Stretching zero-point energy of NO₂⁻

Consider the 2 bonds of NO₂⁻, leaving out all other motion: 1 and 2 are N–O (1.255 Å, a = 2.54 Å⁻¹). With Δrᵢ a bond's extension and aᵢ its Morse parameter, let xᵢ = aᵢΔrᵢ ∈ ℝ, pᵢ = −i∂/∂xᵢ and yᵢ = 1 − exp(−xᵢ). Wilson's kinetic matrix and B3LYP/def2-TZVPPD force constants, rounded and without couplings under 0.4%, give symmetric matrices g and f. In cm⁻¹, H = p·gp + y·fy, with

p·gp = 14.6(p₁² + p₂²) − 7p₁p₂,
y·fy = 31500(y₁² + y₂²) + 17000y₁y₂.

Bound its lowest eigenvalue E. All claims are about this model, not about experiment.

Bounds, including any figure marked "at least" or "at most", are rounded outwards (lower ones down, upper ones up); within lower bounds, ε and d·η/2 are rounded up, and the bonds' energies down. The percentages below come from the printed numbers.

Uncoupled, each bond would be a Morse oscillator with energy √(gᵢᵢfᵢᵢ) − gᵢᵢ/4, in all 2·674.509 = 1349.018. Since |2gᵢⱼpᵢpⱼ| ≤ ε(gᵢᵢpᵢ² + gⱼⱼpⱼ²) for ε = |gᵢⱼ|/√(gᵢᵢgⱼⱼ), and likewise for f, paying for the cross terms leaves the shares (0.76, 0.76) of the gᵢᵢ and (0.73, 0.73) of the fᵢᵢ. So E ≥ 2·502.35 = 1004.7, and with one quantum in bond 1 the next level is at least 1992.76.

Completing a square with any vector field F(x) gives p·gp ≥ div F − F·g⁻¹F. Take F = N(y − η) for a matrix N with diagonal d, so that div F = Σdᵢ(1 − yᵢ), and put η = f⁻¹d/2. What remains is a quadratic form, and

E ≥ tr N − d·η/2 whenever f − Nᵀg⁻¹N ⪰ 0.

For N = diag(645.2, 645.2) that matrix has the pivots 1250, 1.87, and E ≥ 1290.4 − 5.21. The choice N = √(gf) makes the matrix vanish. Its trace is half the sum of the harmonic frequencies 1290.4, 1332.7, which before their rounding is at least 1311.54. It has d = (655.77, 655.77) and η = (0.00820, 0.00820), whose unrounded values give d·η/2 ≤ 5.38. A rounded version that passes the test exactly is N = [655.77, 10.56; 10.56, 655.77], which gives 1306.16.

From above, take the product of exp(−bᵢ(1 − mᵢ)xᵢ + bᵢyᵢ), with b = (46.45, 46.45) and means ⟨y⟩ = m = (0.00848, 0.00848). Its energy is 672.42 (kinetic) + 672.40 (variances) + 5.75 (m·fm). Ritz's method multiplies it by polynomials in y. Each distance below is to the best opposite bound, 1306.3819 or 1306.3840, relative to the anharmonic correction 5.38.

method | bound | distance | time
N diagonal | ≥ 1285.19 | 394% | 20 ms
N full (4 entries) | ≥ 1306.16 | 4.2% | 1 ms
degree 0 (1 function) | ≤ 1350.6 | 822% | 10 ms
degree 2 (6 functions) | ≤ 1308.2 | 34% | 10 ms
degree 4 (15 functions) | ≤ 1306.474 | 1.7% | 10 ms
degree 6 (28 functions) | ≤ 1306.3876 | 0.11% | 10 ms
degree 8 (45 functions) | ≤ 1306.3840 | 0.039% | 20 ms

Temple's inequality, with the variance 1.344 at degree 8 and the next level's bound 1992.76, gives E ≥ 1306.3819. That beats the full N. So 1306.3819 ≤ E ≤ 1306.3840 for NO₂⁻, and the uncoupled value is too high by at least 42.

Relative to the diagonal, bonds 1 and 2 are coupled by −0.240 in g and 0.270 in f, and their y's have correlation −0.253 in the Ritz state. Ignoring it costs at most 22 from below (N diagonal) and at most 45 from above (a product).

Gaps and ratios use the printed bounds unless stated. Intermediate decimals and uncertified values are each rounded from full precision. The final lower bound is from Temple's inequality. The rounded N that is printed proves less.